SU(4) fermions at fillings 1/3, 2/3 and 5/2 of the n = 2 Landau level, with dipolar repulsion

Fermions with four degenerate flavours on the infinite plane are confined to the n = 2 Landau level, with ν particles per flux quantum. Lengths are in magnetic lengths. Parallel dipoles stand side by side in a frozen Gaussian transverse state with oscillator length 0.15. The net contact term is tuned to zero, and the rest falls as 1/r³. The pair potential is v(r) = (4/√π) ∫₀^∞ s² exp(−s²r²) ds/(1 + 0.045s²)^(3/2). The level's form factor is F = 1 − x + (1/8)x², with x = k². We bound ε, the least interaction energy per particle less the uniform mean field, over all flavour states, in this projected model.

Bounds are rounded outwards: lower ones and their terms down, and upper ones (the trial states' energies) up. Gaps and percentages come from the printed numbers.

The guiding centres Rⱼ have a structure factor s = ⟨|Σⱼ exp(ik·Rⱼ)|²⟩/N ≥ 0, averaged over angles and without the mean density's peak. Write x = k² and [f] = ∫s f exp(−x/2) dx. A particle has on average aₘ = 2ν − 2(−1)ᵐ + [Lₘ] ≥ 0 partners of relative angular momentum m, with Laguerre's Lₘ(x). Swapping a pair's flavours gives −(−1)ᵐ, so the SU(4) generators' structure factor, also nonnegative, has moments [Lₘ]′ = 15/2 − (5/4)aₘ for even m and −15/2 + (3/4)aₘ for odd m. Pairs of holes can't be negative in number either, so aₘ ≥ 20 − 40/ν for odd m and 12 − 24/ν for even m. With U = (1 − x + (1/8)x²)² v̂/(4π), ε = ε₀ + [U]/2, where ε₀ = −½∫U exp(−x/2) dx = −1.6765, rounded down. Since s ≥ 0, any W ≤ U has [W] ≤ [U], and any Y ≥ 0 has [Y] ≥ 0. A certificate is a W whose moment the constraints bound from below. Interval arithmetic proves each inequality for all x > 0.

ν = 1/3.
W = 0.6555L₀ − 0.00075L₁ + 0.40375L₂ + 0.06725L₃ + 0.58275L₄ + 0.05625L₅ = 1.76475 − 3.62075x + 4.6645x²/2 − 2.96075x³/6 + 0.864x⁴/24 − 0.05625x⁵/120 ≤ U
Y = 0.002L₀ − 0.001L₁ + 0.001L₂ − 0.001L₃ + 0.001L₄ − 0.001L₅ = 0.001 + 0.003x − 0.006x²/2 + 0.007x³/6 − 0.004x⁴/24 + 0.001x⁵/120 ≥ 0

x | 0.5 | 1.3 | 2.5 | 4 | 6.2 | 9.5 | 14.4
U | 0.659 | 0.017 | 1.033 | 1.860 | 0.267 | 12.03 | 218
W | 0.478 | 0.016 | 0.940 | 1.752 | 0.263 | 11.73 | 217
Y | 0.002 | 0.002 | 0.002 | 0.006 | 0.012 | 0.046 | 0.899

So [W] − [Y]′ = 2.986 − 3.5295ν + 0.658a₀ + 0.405a₂ + 0.068a₃ + 0.584a₄ + 0.057a₅, and ε ≥ −1.6765 + 0.9047 = −0.7718.

ν = 2/3.
W = 0.53675L₀ + 0.35L₂ + 0.532L₄ + 0.034L₅ = 1.45275 − 2.998x + 3.882x²/2 − 2.468x³/6 + 0.702x⁴/24 − 0.034x⁵/120 ≤ U
Y = 0.001L₀ ≥ 0

x | 0.5 | 1.2 | 2.5 | 4 | 7.9 | 9.5 | 15 | 21.6
U | 0.659 | 0.001 | 1.033 | 1.860 | 1.320 | 12.03 | 274 | 1740
W | 0.389 | −0.001 | 0.777 | 1.389 | 1.314 | 11.80 | 271 | 1730
Y | 0.001 | 0.001 | 0.001 | 0.001 | 0.001 | 0.001 | 0.001 | 0.001

So [W] − [Y]′ = 2.762 − 2.9055ν + 0.538a₀ + 0.35a₂ + 0.532a₄ + 0.034a₅, and ε ≥ −1.6765 + 0.4125 = −1.2640.

ν = 5/2. No short certificate was found that gains much.

Upper bounds come from Hartree–Fock states with full flavours and one partly filled. Uniform occupation f of a flavour gives its particles fε₀. Each crystal starts as named and is iterated towards self-consistency, which changes its pattern where marked.

State | ν = 1/3 | ν = 2/3 | ν = 5/2
uniform occupation | −0.558 | −1.117 | −1.508
stripes | −0.653 (period 6.1) | −1.164 (period 6.1) | −1.525 (period 6.3)
triangular Wigner crystal | −0.582 | −1.129 (of holes) | −1.515 (relaxed to another pattern)
triangular crystal of 2-particle bubbles | −0.664 | −1.170 (of holes) | −1.517
triangular crystal of 3-particle bubbles | −0.659 | −1.168 (of holes) | −1.522
triangular crystal of 4-particle bubbles | −0.621 | −1.149 (of holes) | −1.522

Optimized lower bounds follow, first from the pair constraints up to a given m, and last with one group of them left out.

Constraints | ν = 1/3 | ν = 2/3 | ν = 5/2 | Time
s ≥ 0 alone | −1.677 | −1.677 | −1.677 | –
m ≤ 1 | −1.677 | −1.677 | −1.677 | 0.1 s
m ≤ 3 | −1.677 | −1.677 | −1.677 | 0.09 s
m ≤ 5 | −0.744 | −1.259 | −1.677 | 0.06 s
m ≤ 7 | −0.737 | −1.259 | −1.677 | 0.09 s
m ≤ 11 | −0.737 | −1.259 | −1.677 | 0.1 s
m ≤ 15 | −0.736 | −1.259 | −1.677 | 0.2 s
m ≤ 19 | −0.736 | −1.259 | −1.677 | 0.3 s
m ≤ 19 without aₘ ≥ 0 | −1.677 | −1.677 | −1.677 | –
m ≤ 19 without the flavour channel | −0.736 | −1.259 | −1.677 | –
m ≤ 19 without hole pairs | – | – | −1.677 | –

With gaps relative to the best trial energy:
At ν = 1/3, −0.736 ≤ ε ≤ −0.664 (11%); at maximal polarization, the pair constraints of the one partly filled flavour give ε ≥ −0.735.
At ν = 2/3, −1.259 ≤ ε ≤ −1.170 (7.6%); at maximal polarization, the pair constraints of the one partly filled flavour give ε ≥ −1.206.
At ν = 5/2, −1.677 ≤ ε ≤ −1.525 (10%); at maximal polarization, the pair constraints of the one partly filled flavour give ε ≥ −1.543.

The first amplitudes at the relaxations' optima are uncertified, and 0 means under 0.0005. They're left out for ν = 5/2.

m | 0 | 1 | 2 | 3 | 4 | 5 | 6 | 7
pseudopotential Vₘ | 0.871 | 0.129 | 0.521 | 0.166 | 0.666 | 0.115 | 0.0421 | 0.0225
ν = 1/3: aₘ with pair constraints | 0 | 1.06 | 0 | 0 | 0 | 0 | 0 | 1.26
in the best trial state | 0 | 1.04 | 0 | 0.37 | 0 | 1.08 | 0 | 1.63
ν = 2/3: aₘ with pair constraints | 0 | 2.75 | 0 | 1.77 | 0 | 0 | 5.05 | 0
in the best trial state | 0 | 2.52 | 0 | 2.19 | 0 | 2.54 | 0 | 2.81